A two-dimensional donor in a disc with a harmonic potential and a Neumann wall: local-energy bounds

In effective atomic units, H = −½∇² − 2/r + 8r² acts in the 2D continuum region r < 1, with ∂ψ/∂r = 0 at r = 1. States go as e^(imφ). Bound E, the lowest level with m = 0, from both sides. Levels are counted within that sector.

Bounds are rounded outwards (lower ones down, upper ones up). Gaps come from the printed numbers.

Put r = x and write the radial function as f(x). On 0 < x < 1,
  Hf = [−x f″ − f′ − (4 − 16x³)f]/(2x).
The boundary condition is f′(1) = 0. If f > 0 inside, E lies between the extremes of the local energy e = Hf/f (Barta). For e to stay finite, f needs f′(0) = −4f(0) (the cusp).

For f = a₀ + a₁x + a₂x² that means 4a₀ + a₁ = 0 and a₁ + 2a₂ = 0, so f = 1 − 4x + 2x². It has a zero between 0 and 1/2, since f(1/2) = −1/2, and gives no bound.

Degree 7 allows:
  f = 50 − 200x + 379x² − 454x³ + 376x⁴ − 210x⁵ + 70x⁶ − 10x⁷,
  f′ = −200 + 758x − 1362x² + 1504x³ − 1050x⁴ + 420x⁵ − 70x⁶,
  f″ = 758 − 2724x + 4512x² − 4200x³ + 2100x⁴ − 420x⁵,
  2x·Hf = −716x + 2570x² − 3400x³ + 546x⁴ + 4384x⁵ − 7054x⁶ + 6056x⁷ − 3360x⁸ + 1120x⁹ − 160x¹⁰,
  e = (−358 + 1285x − 1700x² + 273x³ + 2192x⁴ − 3527x⁵ + 3028x⁶ − 1680x⁷ + 560x⁸ − 80x⁹)/(50 − 200x + 379x² − 454x³ + 376x⁴ − 210x⁵ + 70x⁶ − 10x⁷).
Expand both polynomials in x^j(1 − x)^(9 − j):
j | numerator | denominator | ratio
0 | −358 | 50 | −7.160
1 | −1937 | 250 | −7.748
2 | −4308 | 579 | −7.440
3 | −5719 | 799 | −7.158
4 | −5018 | 711 | −7.058
5 | −3130 | 425 | −7.365
6 | −1312 | 175 | −7.497
7 | −351 | 49 | −7.163
8 | −68 | 9 | −7.556
9 | −7 | 1 | −7.000
The denominators are positive, so f has no other zero and e is a weighted mean of the ratios. Rows 1 and 9 prove −7.748 ≤ E ≤ −7.000. Subdivision sharpens that to −7.445 ≤ E ≤ −7.000, with e least near x = 0.21.

Degree 8 allows:
  f = 102 − 408x + 782x² − 994x³ + 973x⁴ − 754x⁵ + 429x⁶ − 154x⁷ + 26x⁸,
  f′ = −408 + 1564x − 2982x² + 3892x³ − 3770x⁴ + 2574x⁵ − 1078x⁶ + 208x⁷,
  f″ = 1564 − 5964x + 11676x² − 15080x³ + 12870x⁴ − 6468x⁵ + 1456x⁶,
  2x·Hf = −1496x + 5818x² − 9960x³ + 8430x⁴ + 84x⁵ − 10074x⁶ + 14520x⁷ − 12168x⁸ + 6864x⁹ − 2464x¹⁰ + 416x¹¹,
  e = (−748 + 2909x − 4980x² + 4215x³ + 42x⁴ − 5037x⁵ + 7260x⁶ − 6084x⁷ + 3432x⁸ − 1232x⁹ + 208x¹⁰)/(102 − 408x + 782x² − 994x³ + 973x⁴ − 754x⁵ + 429x⁶ − 154x⁷ + 26x⁸).
Expand both polynomials in x^j(1 − x)^(10 − j):
j | numerator | denominator | ratio
0 | −748 | 102 | −7.333
1 | −4571 | 612 | −7.469
2 | −12459 | 1700 | −7.329
3 | −20661 | 2814 | −7.342
4 | −22617 | 3059 | −7.394
5 | −17112 | 2298 | −7.446
6 | −8916 | 1216 | −7.332
7 | −3333 | 452 | −7.374
8 | −861 | 117 | −7.359
9 | −147 | 20 | −7.350
10 | −15 | 2 | −7.500
Rows 10 and 2, rounded outwards, prove −7.500 ≤ E ≤ −7.328.

The next level in the sector is Δ ≈ 11.6 higher. Polynomials fitted to flatten e about a numerical solution's energy, checked exactly, give:
degree | lower | upper | gap/Δ | seconds
4 | −11.5 | −3.0 | 0.73 | 0.007
6 | −7.52 | −7.12 | 0.034 | 0.008
8 | −7.385 | −7.371 | 0.0012 | 0.01
10 | −7.37876 | −7.37841 | 3.0e-5 | 0.02
13 | −7.3785831 | −7.3785811 | 1.7e-7 | 0.03

At E ≈ −7.379 the eigenfunction's series begins 1 − 4x + 7.69x² − 9.98x³ + 10.6x⁴ − 10.1x⁵, and f/102 begins 1 − 4x + 7.67x² − 9.75x³ + 9.54x⁴ − 7.39x⁵. The printed f of degree 8 has ⟨r⟩ ≈ 0.2307, against 0.2308 for the eigenfunction (both uncertified). Its bounds are 0.015 Δ apart, while its mean energy is only 6.7e-8 Δ above E (from unrounded values).

Local-energy bounds on the same level with ∂ψ/∂r = −σψ at r = 1:
σ | lower | upper
0 | −7.379 | −7.378
1 | −7.368 | −7.367
10 | −7.338 | −7.337
∞ (ψ = 0) | −7.321 | −7.320